Delsarte–Yudin and Cohn–Woo three-point bounds for 37 particles on the sphere S³ with the Gaussian core exp(−2.5r²)

N = 37 classical particles lie on the unit sphere in ℝ⁴, and r is the chord between two. The energy E sums exp(−2.5r²) over all 666 pairs, and E₀ is its minimum.

Bounds are rounded outwards (lower ones down, upper ones up). The percentages that pairs and triples leave or close come from the printed bounds.

With t = x·y = 1 − r²/2, a pair has f(t) = exp(5t − 5). The zonal polynomials of S³ are P₁ = t, P₂ = (4t² − 1)/3, P₃ = 2t³ − t, P₄ = (16t⁴ − 12t² + 1)/5, P₅ = (16t⁵ − 16t³ + 3t)/3, P₆ = (64t⁶ − 80t⁴ + 24t² − 1)/7, … By the addition theorem, each structure factor S_k = 1 + (2/37) Σ_pairs P_k(t) is a sum of squares. For h = Σ c_k P_k,
E = 684.5 c₀ − 18.5 h(1) + Σ_pairs (f − h) + 18.5 Σ_(k≥1) c_k S_k,
so E₀ ≥ 684.5 c₀ − 18.5 h(1) if h ≤ f and c₁, c₂, … ≥ 0.

Where should h touch f? The uniform moments are ⟨t^j⟩ = 0, 1/4, 0, 1/8, 0, 5/64, 0, … If S₁ to S_m vanished, a particle's 36 partners would have Σ t^j = 37⟨t^j⟩ − 1 = −1, 33/4, −1, 29/8, −1, 121/64, −1, … up to j = m. Rule m, the Gauss or Radau quadrature for these sums, puts w partners at each root t of a polynomial. As f's derivatives are nonnegative, its Hermite interpolant there is an h ≤ f. Each has c_k ≥ 0, and proves E₀ ≥ 18.5 Σ w f. The last column is the rule's own 1 + Σ w P_(m+1)(t), which no real configuration can make negative. All entries are calculated from the unrounded t and w.
m | polynomial | t (w) | f(t) | lower bound | S_(m+1)
1 | 36t + 1 | −1/36 (36) | 0.005864 | 3.9 | −11
2 | (t + 1)(140t − 29) | −1 (7.01), 0.207 (28.99) | 4.540×10⁻⁵, 0.01898 | 10.1 | −11
3 | 128t² + 12t − 29 | −0.525 (17.28), 0.431 (18.72) | 0.0004877, 0.05825 | 20.32 | −5.3
4 | (t + 1)(174t² − 34t − 29) | −1 (2.38), −0.322 (19.08), 0.517 (14.54) | 4.540×10⁻⁵, 0.001346, 0.08958 | 24.57 | −4.8
5 | 46t³ + 12t² − 19t − 2 | −0.740 (7.85), −0.101 (16.92), 0.580 (11.24) | 0.0001668, 0.004060, 0.1226 | 26.772 | −1.6
6 | (t + 1)(272t³ + 18t² − 102t − 3) | −1 (0.84), −0.632 (9.32), −0.029 (15.46), 0.595 (10.39) | 4.540×10⁻⁵, 0.0002859, 0.005819, 0.1321 | 27.087 | 1.0
At m = 7, 112t⁴ + 160t³ − 24t² − 60t − 3 has a root outside (−1, 1). Rule 6 has S₈ = 6.0, S₉ = −0.80, S₁₀ = −0.73, S₁₁ = 0.49, S₁₂ = 1.7. Imposing S_k ≥ 0 up to k = 22 gives 27.126.

For an explicit h of degree 5, round the nodes to −0.7, −0.7, −0.1, −0.1, 0.6, 0.6 (doubled where h is tangent). Calculated unrounded and shown to 6 decimals, f's divided differences are
order 0: 0.000203, 0.000203, 0.004087, 0.004087, 0.135335, 0.135335
order 1: 0.001017, 0.006472, 0.020434, 0.187498, 0.676676
order 2: 0.009091, 0.023269, 0.238663, 0.698826
order 3: 0.02363, 0.165687, 0.657377
order 4: 0.109275, 0.378223
order 5: 0.206883
h = 0.000203 + 0.001017(t + 0.7) + 0.009091(t + 0.7)² + 0.02363(t + 0.7)²(t + 0.1) + 0.109275(t + 0.7)²(t + 0.1)² + 0.206883(t + 0.7)²(t + 0.1)²(t − 0.6)
= 0.006455 + 0.027982t + 0.056121t² + 0.161231t³ + 0.316158t⁴ + 0.206883t⁵
= 0.060005 + 0.173249 P₁ + 0.219929 P₂ + 0.184057 P₃ + 0.098799 P₄ + 0.038791 P₅.
Here f − h = (t + 0.7)²(t + 0.1)²(t − 0.6)² f⁽⁶⁾(ξ)/720 ≥ 0, h(1) = 0.77483 and E₀ ≥ 26.73.

Could real particles follow rule 6? Call its shells A, B, C, D. The polynomials ℓ_a = Σ ℓ_ak P_k that are 1 on shell a and 0 on the others are −0.0097 − 0.2194 P₁ − 0.0871 P₂ − 0.8774 P₃, 0.3347 − 0.3058 P₁ + 1.1966 P₂ + 1.8372 P₃, 0.32 − 0.4401 P₁ − 2.129 P₂ − 1.3689 P₃, 0.355 + 0.9653 P₁ + 1.0194 P₂ + 0.4091 P₃. Sums of their products would be uniform averages, so a pair in shell c, at t, would carry 37 Σ ℓ_ak ℓ_bk P_k(t)/n_k − ℓ_a(1)δ_bc − ℓ_b(1)δ_ac triangles with the other sides a and b, where n_k = 1, 4, 9, 16 counts harmonics. The table uses the unrounded t and ℓ, and takes each triangle on one of its sides.
ab on c | Gram determinant | count
AA on A | −4 | 0.196
AB on A | −2.663 | −0.504
AC on A | −1.06 | 0.595
AD on A | −0.164 | −0.452
BB on A | −1.597 | 1.362
BC on A | −0.437 | −1.94
BD on A | −0.001 | 10.404
CC on A | −0.003 | 16.296
CD on A | −0.32 | 0.505
DD on A | −1.417 | −0.072
BB on B | −0.703 | −0.361
BC on B | 0.177 | 3.968
BD on B | 0.322 | 4.593
CC on B | 0.598 | 6.917
CD on B | 0.268 | 4.744
DD on B | −0.555 | 0.115
CC on C | 0.997 | 4.908
CD on C | 0.645 | 4.495
DD on C | 0.27 | 3.002
DD on D | 0.359 | 4.82
The count is negative for AB on A, AD on A, BC on A, DD on A and BB on B. The count is positive, although a negative determinant forbids the triangle, for AA on A, AC on A, BB on A, BD on A, CC on A, CD on A and DD on B.

For three distinct particles x, y, z let u = x·y, v = x·z, p = y·z − uv and q = (1 − u²)(1 − v²). The zonal polynomials of the azimuths about x become Q₀ = 1, Q₁ = p, Q₂ = (3p² − q)/2, Q₃ = (5p³ − 3pq)/2, Q₄ = (35p⁴ − 30p²q + 3q²)/8, Q₅ = (63p⁵ − 70p³q + 15pq²)/8, … Averaged over triples, M_k[i, j] = 35⟨u^i v^j Q_k⟩ + ⟨u^(i+j) (1 − u²)^k⟩ is positive semidefinite, by the same addition theorem, and the Gram determinant requires q ≥ p². A semidefinite program adds this up to total degree D, and interval arithmetic verifies its bound.
D | moments | nearest shells t (w) with w > 0.06, uncertified | lower bound | seconds
12 | 101 | …, −0.66 (7.8), −0.45 (0.2), −0.25 (5.2), 0.03 (11.8), 0.6 (10.1) | no gain | 1.5
14 | 146 | …, −0.66 (7.6), −0.28 (4.7), 0.01 (12.2), 0.31 (0.6), 0.6 (9.9) | 27.143 | 2.5
16 | 203 | …, −0.88 (1.2), −0.64 (7.2), −0.23 (7.2), 0.05 (10.1), 0.6 (10.1) | 27.1738 | 8.8
At D = 14 and 16 the partners aren't all resolved into sharp shells. Each t is a group's mean, and the rms spread about the means is 0.02 and 0.05.

The best of 1000 numerical descents has, numerically, 10 kinds of site, with t from −0.999 to 0.684. Its verified energy gives 27.1738 ≤ E₀ ≤ 27.2585. Random positions average 43.68, so the correlation energy (the amount that the upper bound saves) is 16.42. Pairs alone leave 0.81% of the correlation energy. Triples close 0% of that at D = 12, 12.8% at D = 14 and 36.1% at D = 16, leaving 0.52%.

At D = 16 the gain over pairs (uncertified) falls to 24% without M₁, 46% without M₂, 38% without M₃ and 89% without M₄. It stays above 95% without any one of q ≥ p², M₀ and M₅. These tests don't cover the other constraints. S₁ to S₁₀ are 0, 0.00097, 0, 0.00094, 0, 0.032, 1.9, 3.8, 0.63, 0 in the relaxed optimum (where 0 means under 10⁻⁴) and 1.9×10⁻⁹, 3.3×10⁻⁵, 5.5×10⁻⁵, 0.0061, 0.00020, 0.081, 2.3, 2.9, 0.64, 0.18 in the trial. On the trial, the certificate's slack comes from penalized triangles (51%), M₂ (14%), M₃ (11%), the S_k (8%), M₄ (8%) and smaller terms (8%).